The mixture A₅B₄ in a two-dimensional trap, with Gaussian forces

Five bosons A of mass 1 and four bosons B of mass 1 move in ℝ², each with p²/2m + ½mx² (ħ = ω = 1). A pair at distance r has V = 0.5 exp(−r²/2.25) for AA, V = −exp(−r²/2.25) for AB and V = 0 for BB. E is the ground-state energy.

Bounds, including those on the pairs' levels, are rounded outwards (lower ones down, upper ones up). The gap and percentages come from the printed numbers.

The total mass is 5 + 4 = 9. Post's identity makes H − 1 a sum of pair terms ½wp² + ½kr² + V, with k = mm′/9 and w = (m + m′)²/(9mm′). Bazley's projection certifies their levels.
pair | number | k | w | √(wk) | first order | level ≥
AA | 10 | 1/9 | 4/9 | 0.2222 | 0.2222 + 0.2647 | 0.4426
AB | 20 | 1/9 | 4/9 | 0.2222 | 0.2222 − 0.5294 | −0.4196
BB | 6 | 1/9 | 4/9 | 0.2222 | 0.2222 + 0 | 0.2222
So E ≥ 1 + 10 × 0.4426 − 20 × 0.4196 + 6 × 0.2222 = −1.6328.

The internal kinetic energy of A₅ and B₄ can be reshared, since any normalized mix of pᵢ − P/N, pⱼ − P′/N′ and two species' relative momentum is conjugate to r, with P and P′ their total momenta. A share s from N bosons of total mass M gives like pairs w = 4s/M, and n unlike pairs √w = Σ√(s(N − 1)²/Mn) + √((M + M′)²/9MM′n). A gives 0.1 (was 5/9) to AA and 0.9 (was 4/9) to AB; B gives 0.84 (was 5/9) to AB and 0.16 (was 4/9) to BB (0.22 s to optimize).
pair | w, rounded down | √(wk) | first order | level ≥
AA | 0.1 × 4/5 ≥ 0.080000 | 0.09428 | 0.0943 + 0.3631 | 0.3663
AB | [√(0.9 × 4/25) + √(0.84 × 9/80) + √(9/400)]² ≥ 0.70037 | 0.2790 | 0.2790 − 0.4726 | −0.2973
BB | 0.16 × 1 ≥ 0.16000 | 0.1333 | 0.1333 + 0 | 0.1333
Now E ≥ 1 + 10 × 0.3663 − 20 × 0.2973 + 6 × 0.1333 = −0.4832.

From above take exp(−½Σar²), with a = 0.075 for AA, 0.23 for AB and 0.13 for BB. A pair has ⟨r²⟩ = R and ⟨exp(−r²/2.25)⟩ = (1 + R/2.25)^(−1), where R is its resistance in a network of conductances a. Modes within A have stiffness 5 × 0.075 + 4 × 0.23 = 1.295 and within B have stiffness 5 × 0.23 + 4 × 0.13 = 1.67. Energies are rounded up.
pair | R | (1/2)a(1/m + 1/m′) | (1/2)kR | ⟨V⟩ | all such pairs
AA | 2/1.295 ≈ 1.544402 | 0.0750 | 0.0859 | 0.2965 | 4.5740
AB | (4/5)/1.295 + (3/4)/1.67 + 1/4.600 ≈ 1.284 | 0.2300 | 0.0714 | −0.6366 | −6.7040
BB | 2/1.67 ≈ 1.198 | 0.1300 | 0.0666 | 0 | 1.1796
With the centre of mass, E ≤ 0.0496.

So −0.4832 ≤ E ≤ 0.0496. The gap 0.5328 is 3.4% of the trial state's Σ|⟨V⟩| = 15.7, and resharing closed 68% of Post's. Gaussians of the unrounded widths overshoot the reshared levels by totals of 0.4200 for AA, 0.0955 for AB and 0.0006 for BB, leaving 0.0167 for the trial state's extra kinetic energy and rounding. Attraction wins, as E is below the free 9. Without the trap this state has internal energy −3.637 or less, so some of the atoms bind by themselves.

Changing only AB gives:
V for AB | A's share to AB | Post | reshared | upper
exp(−r²/2.25) | 0.5 | 18.275 | 18.314 | 19.806
−0.5 exp(−r²/2.25) | 0.85 | 5.245 | 5.772 | 6.104
−2 exp(−r²/2.25) | 0.945 | −16.791 | −14.389 | −13.571